Certified bond orders and spin correlations of a C₁₂H₁₂ hydrocarbon with one pentagon in the Hubbard model

The molecule is C₁₂H₁₂, with the SMILES C=CC=C1C=CC(=CC=C)C1=C. Its 12 carbons, numbered in that order, have one π orbital each, and the 12 bonds are 1–2–…–10, 11–12, 4–11 and 7–11. The Hamiltonian is H = −t Σ hᵢⱼ + U Σ nᵢ↑nᵢ↓, where hᵢⱼ = Σσ (c†ᵢσ cⱼσ + h.c.) hops along a bond. Here t = 1 and U = 6, so energies are in units of t.

Consider the lowest state of this finite lattice model with 12 π electrons and total spin S = Sᶻ = 0, or the equal mixture if there are several. We bound its expectation values of 11 local operators X, such as h₁₂, n₁↑n₁↓ and S₁·S₂. A bond's order is ⟨hᵢⱼ⟩/2.

Bounds are rounded outwards (lower ones down, upper ones up, after a tiny safety margin that can shift even round values). Ratios and percentages come from the printed numbers.

The Hückel levels are −2.341, −1.683, −1.364, −1, −0.831, −0.237, 0.285, 0.462, 1.310, 1.331, 1.919 and 2.149, so 12 free electrons close a shell below a gap of 0.522. Atom by atom, the frontier orbitals are (0.41, 0.10, −0.38, −0.19, 0.25, 0.25, −0.19, −0.38, 0.10, 0.41, 0.09, 0.40) at −0.237 and (0.42, −0.12, −0.39, 0.23, 0.32, −0.32, −0.23, 0.39, 0.12, −0.42, 0, 0) at 0.285. A Lanczos vector of spin 0 over 853,776 determinants shows that the lowest singlet has ⟨H⟩ ≤ −4.9693, against −3.5990 for the best determinant found, a correlation energy of 1.3703. So that singlet's ⟨X⟩ lies between the least and greatest values over all moments that obey its ceiling on ⟨H⟩, make ⟨A†B⟩ a positive semidefinite matrix, and have ⟨A†Z⟩ = 0 for Z = Σnᵢ − 12 and the total Sᶻ and S⁺. They are also invariant under spin rotations and the symmetry (1↔10, 2↔9, 3↔8, 4↔7, 5↔6). A and B run over 1, cᵢσ, nᵢ, nᵢ↑nᵢ↓, cᵢ↑cᵢ↓ and the spins Sᵢ and the families below, together with adjoints, spin-rotated images and i ↔ j.

level | added | moments | ⟨H⟩ ≥ | room under the ceiling | room/correlation energy | seconds for all X
1 | nᵢ↓cᵢ↑ on the 12 atoms | 364 | −6.2466 | 1.2773 | 93% | 2.4
2 | Sᶻᵢcⱼ↑ + S⁻ᵢcⱼ↓ on the 12 bonds | 734 | −5.4787 | 0.5094 | 37% | 10
3 | Sᶻᵢcₖ↑ + S⁻ᵢcₖ↓ on the 15 pairs i, k two bonds apart; c†ᵢσ cⱼσ′ and cᵢσ cⱼσ′ on the 12 bonds | 1869 | −5.2321 | 0.2628 | 19% | 91
4 | stationarity conditions, ⟨[H, A†B]⟩ = 0, true of any eigenstate, for A and B of the form cᵢ↑ or nᵢ↓cᵢ↑ | 1952 | −5.2178 | 0.2485 | 18% | 110

Each end of each interval on ⟨X⟩ has its own verified certificate.

X | free electrons | level 1 | level 2 | level 3 | level 4 | symmetry-averaged trial state
h₁₂ | 1.693 | [−0.11, 1.77] | [0.24, 1.53] | [0.426, 1.397] | [0.552, 1.122] | 1.007
h₂₃ | 1.035 | [−0.17, 1.68] | [0.12, 1.39] | [0.232, 1.210] | [0.290, 1.013] | 0.598
h₃₄ | 1.379 | [−0.19, 1.62] | [0.18, 1.42] | [0.398, 1.313] | [0.477, 1.095] | 0.904
h₄₅ | 0.981 | [−0.20, 1.64] | [0.05, 1.38] | [0.190, 1.181] | [0.240, 1.074] | 0.569
h₄,₁₁ | 0.787 | [−0.22, 1.35] | [0.01, 1.15] | [0.139, 0.994] | [0.189, 0.906] | 0.498
h₁₂ − h₄,₁₁ | 0.906 | [−1.06, 1.53] | [−0.59, 1.20] | [−0.321, 1.018] | [−0.170, 0.827] | 0.509
n₁↑n₁↓ | 0.241 | [−0.01, 0.25] | [−0.001, 0.155] | [0.002, 0.117] | [0.020, 0.078] | 0.040
n₁₁↑n₁₁↓ | 0.262 | [−0.01, 0.46] | [−0.01, 0.29] | [0.006, 0.211] | [0.037, 0.154] | 0.072
S₁·S₂ | −0.269 | [−0.75, 0.75] | [−0.72, −0.02] | [−0.692, −0.185] | [−0.670, −0.204] | −0.583
S₁·S₃ | −0.0002 | [−0.75, 0.75] | [−0.52, 0.73] | [−0.217, 0.226] | [−0.202, 0.217] | 0.157
S₄·S₁₁ | −0.058 | [−0.74, 0.74] | [−0.53, 0.18] | [−0.407, 0.088] | [−0.395, 0.084] | −0.144

Level 2 proves that the interaction lowers ⟨n₁↑n₁↓⟩. Level 3 proves that the interaction lowers ⟨n₁₁↑n₁₁↓⟩. No level proves that bond 1–2 has a higher order than 4–11, that the interaction lowers ⟨S₁·S₂⟩ or that the spins on atoms 1 and 3 are ferromagnetically correlated, as in the trial state. Subtracting level 4's intervals of h₁₂ and h₄,₁₁ would give [−0.354, 0.933], 1.29 times as wide as bounding the difference itself. Stationarity narrows the intervals by 3% for S₄·S₁₁ up to 50% for n₁↑n₁↓.

A worse trial state raises the ceiling. At level 3 the interval for h₄,₁₁ then grows like this:

ceiling raised by | room | interval | width/√room
0 | 0.2628 | [0.139, 0.994] | 1.7
0.3 | 0.5628 | [−0.034, 1.149] | 1.6
0.8 | 1.0628 | [−0.225, 1.287] | 1.5
4 | 4.2628 | [−0.999, 1.415] | 1.2

From the first row to the third, the width goes as the room to the power 0.41.